A Delsarte–Yudin test of the axes through a Reed–Solomon code of length 5 and dimension 3 over GF(8) as a ground state of 1/(r² + 2) on ℝP³⁴

N = 512 undirected axes in ℝ³⁵ act as classical particles. Two at an angle θ have the distance r = sin θ. The energy E sums 1/(r² + 2) over all 130816 pairs, and E₀ is its minimum. The candidate is the axes through the values of all polynomials of degree below 3 over GF(8) at 5 fixed points, with each symbol replaced by a vertex of a regular simplex in ℝ⁷ centred at 0 and the whole vector normalized.

Bounds are rounded outwards (lower ones down, upper ones up). Unlike other decimals, differences from a bound (also as percentages) use its printed value.

Words that differ in w places have the inner product 1 − (8/35)w. Any 3 symbols determine a word, so inclusion–exclusion counts its partners as 70 at w = 3, 175 at w = 4, 266 at w = 5. For axes these inner products are squared.

With t = cos²θ, a pair has f(t) = 1/(3 − t). The zonal polynomials of ℝP³⁴ are P₁ = (35t − 1)/34, P₂ = (481t² − 74t + 1)/408, P₃ = (22919t³ − 7995t² + 585t − 5)/15504, P₄ = (248583t⁴ − 148092t³ + 24682t² − 1148t + 7)/124032, P₅ = (240499t⁵ − 212205t⁴ + 60630t³ − 6450t² + 215t − 1)/82688, … Decimals are calculated from unrounded values, and then rounded.
t | partners n | f | P₁ | P₂ | P₃ | P₄ | P₅
9/1225 | 175 | 1225/3666 | −13/595 | 0.0011821 | −7.2530×10⁻⁵ | −1.2901×10⁻⁶ | 3.0823×10⁻⁶
1/49 | 266 | 49/146 | −1/119 | −31/40817 | 9323/38000627 | −5.9374×10⁻⁵ | 1.4280×10⁻⁵
121/1225 | 70 | 1225/3554 | 43/595 | −0.0039619 | −0.00020208 | 0.00012386 | −2.6632×10⁻⁵
So E/N = ½ Σ n f = 85.9391286. The candidate's structure factors S_k = 1 + Σ n P_k are S₁ = 0, S₂ = 0.72751, S₃ = 1.0384, S₄ = 0.99265, S₅ = 1.0025, so it's a 1-design. Any configuration's S_k are sums of squares, and for h = Σ c_k P_k,
2E/N = 512c₀ − h(1) + Σ n (f − h) + Σ_(k≥1) c_k S_k.
A bound needs h ≤ f and c₁, c₂, … ≥ 0.

Interpolating f at its own 9/1225, 9/1225, 1/49, 1/49, 121/1225, 121/1225 gives Newton coefficients 1225/3666, 0.111657335, 0.0374740369, 0.0125769028, 0.00433503262, 0.00149420792, and h = 0.336597627 + 0.113835808 P₁ + 0.0354909089 P₂ + 0.0102823597 P₃ + 0.00270579715 P₄ + 0.000513736293 P₅. It proves E₀/N ≥ 85.91927, and misses the candidate by (c₂S₂ + c₃S₃ + c₄S₄ + c₅S₅)/2 ≈ 0.020.

With S₁ = 0 the 511 partners have the mean t = 477/17885, so Jensen's inequality suggests a tangent nearby. At t = 1/38, f = 38/113 and f′ = 1444/12769, so the tangent is h = 150404/446915 + (49096/446915) P₁. The slack f − h = (1444/12769)(t − 1/38)²/(3 − t) is nonnegative on [0, 1). Hence E₀/N ≥ (512c₀ − h(1))/2 = (512 × 150404/446915 − 5700/12769)/2, and
85.93059 ≤ E₀/N ≤ 85.93913.

These bounds differ by 0.00854, which is 14% of the 0.0616 saved over random positions. Of the slack, 13.9% comes from t = 9/1225, 2.1% from t = 1/49 and 84.0% from t = 121/1225.